The ground-state spin of Fe₁₀ as a polyhedron of 10 triangles and 2 pentagons

All 10 sites are Fe³⁺ (s = 5/2). H = Σ J Sᵢ·Sⱼ over 20 bonds (model values, cm⁻¹):
J = 40 on 2–7, 4–5, 4–10, 5–9, 9–10
J = 20 on 1–2, 1–4, 1–10, 2–3, 2–4, 3–4, 3–5, 5–6, 5–10, 6–7, 6–9, 7–8, 7–9, 8–9, 8–10
Without diagonalizing, which total spin from 0 to 25 has the least energy E(S)? M is the total Sᶻ.

Bounds are rounded outwards (lower ones down, upper ones up). Differences and the percentage come from the printed bounds.

Lieb–Mattis fails on the loop 1–2–4–1, with its 3 antiferromagnetic bonds. A best collinear state turns 2, 4, 6, 8, 9 down and frustrates 1–10, 2–4, 3–5, 5–10, 6–9, 8–9, for an energy −3125 + 2×750 = −1625 and |M| = 0.

S(A) sums the spins on the sites A, and a ⊗ b → c gives the sizes of two spins and of their sum. In a coupled state Sᵢ acts as gᵢS(A) (projection theorem), with g = 1 at first. Joining A to B adds the energy K times the product S(A)·S(B), where K = Σ J gᵢgⱼ over the bonds between them:
  Align S(1,3,7) to 15/2: g = 1/3.
  Align S(2,6,8) to 15/2: g = 1/3.
  Align S(4,9) to 5: g = 1/2.
  Align S(5,10) to 5: g = 1/2, inner bonds 20×6.25 = 125.
  S(4,9) with S(5,10), 5 ⊗ 5 → 0: product (0 − 30 − 30)/2 = −30, K = 4×40×(1/2)×(1/2) = 40, energy −1200.
  S(1,3,7) with S(2,6,8), 15/2 ⊗ 15/2 → 0: product (0 − 63.75 − 63.75)/2 = −63.75, K = 4×20×(1/3)×(1/3) + 40×(1/3)×(1/3) = 40/3, energy −850.
So min E ≤ 125 − 1200 − 850 = −1925, with S = 0. A matrix-product state certifies E(0) ≤ −1988.6. Any sector with a lower bound above that is out.

Split H − 180M into solvable pieces, whose minima add up to a lower bound. M′ is a piece's own M:
  40 S₂·S₇ − 55M′ is least at 5/2 ⊗ 5/2 → 1: 40×(−7.75) − 55×1 = −365
  10 S₂·S(1,3) − 55M′ is least at 5/2 ⊗ 5 → 9/2: 10×(−7) − 55×(9/2) = −317.5; likewise S₇·S(6,8)
  10 S₅·S(3,6) − 55M′ is least at 5/2 ⊗ 5 → 9/2: 10×(−7) − 55×(9/2) = −317.5; likewise S₁₀·S(1,8)
  5 S(1,2,4)² − 35M′ is least at spin 5/2: 5×8.75 − 35×(5/2) = −43.75; likewise S(2,3,4)², S(6,7,9)² and S(7,8,9)²
  5 S(1,4,10)² − 35M′ is least at spin 5/2: 5×8.75 − 35×(5/2) = −43.75; likewise S(3,4,5)², S(5,6,9)² and S(8,9,10)²
  5 S(4,5,10)² − 15M′ is least at spin 1/2: 5×0.75 − 15×(1/2) = −3.75; likewise S(5,9,10)²
  20 S(4,9)·S(5,10) − 25M′ is least at 5 ⊗ 5 → 1: 20×(−29) − 25×1 = −605
Bonds in several pieces get their full J: 2×10 = 20 on 1–2, 1–4, 1–10, 2–4, 5–10; 20 + 2×10 = 40 on 4–5 (and bonds equivalent by symmetry). The pieces' fields total 2×55 + 2×35 = 180 on 1, 2, 3, 6, 7, 8; 4×35 + 25 + 15 = 180 on 4, 9; 55 + 2×35 + 25 + 2×15 = 180 on 5, 10. Subtract the squares' s(s+1) terms, 1312.5. The sum is −365 − 2×317.5 − 2×317.5 − 4×43.75 − 4×43.75 − 2×3.75 − 605 − 1312.5 = −3910, so at M = S, E(S) ≥ −3910 + 180S. That reaches −1988.6 at S ≈ 10.67, and excludes S ≥ 11.

A moment bound minimizes ⟨H⟩ requiring only ⟨O†O⟩ ≥ 0 for spin polynomials O of a given degree (at degree 3, scalars and vectors on connected sites), and that S² acts as S(S+1) in the moments used. Optimality adds two facts about a sector's lowest state: ⟨[H, Sᵢ·Sⱼ×Sₖ]⟩ = 0, and ⟨[O, [H, O]]⟩ ≥ 0 for O = Σ c Sᵢ·Sⱼ. Certified bounds on E(S) (costs are for S = 0), with a dash where one wasn't run:
S | multiplets | degree 1 (16 moments, <0.1 s) ≥ | degree 2 (308, 0.2 s) ≥ | + optimality (308, 0.4 s) ≥ | + degree 3 (2357, 8 s) ≥ | trial ≤
0 | 70,146 | −2359.2 | −2014.8 | −2010.2 | −1991.1 | −1988.6
1 | 204,050 | −2361.6 | −2012.2 | −2007.8 | −1988.7 | −1984.7
2 | 319,725 | −2355.3 | −2004.5 | −2000.1 | −1981.1 | –
3 | 407,925 | −2342.1 | −1991.0 | −1986.4 | – | –
4 | 463,155 | −2321.4 | −1970.5 | – | – | –
5 | 484,155 | −2292.1 | −1941.5 | – | – | –
6 | 473,670 | −2252.9 | −1901.8 | – | – | –
7 | 437,590 | −2201.2 | −1848.9 | – | – | –
8 | 383,670 | −2132.6 | −1779.7 | – | – | –
9 | 320,166 | −2043.8 | −1691.0 | – | – | –
10 | 254,639 | −1943.8 | – | – | – | –
The spins not listed are already excluded.

Degree 1 removes S = 10; degree 2 removes S = 4 to 9; optimality removes S = 3; degree 3 removes S = 2. E(0) is enclosed to 2.5 cm⁻¹ (0.13% of 1988.6). The bounds don't decide between S = 0 and 1. The trial energy for S = 1 is 3.9 cm⁻¹ above that for 0, and E(1) is enclosed to 4.

Uncertified, symmetrized ⟨Sᵢ·Sⱼ⟩ at S = 0 in the last relaxation (trial state in brackets), for one bond of each symmetry class: −6.93 (−6.96) on 1–2, −1.01 (−0.98) on 1–4, −1.01 (−0.96) on 1–10, 0.16 (0.15) on 2–4, −6.67 (−6.66) on 2–7, −7.06 (−7.09) on 4–5, 5.80 (5.87) on 5–10.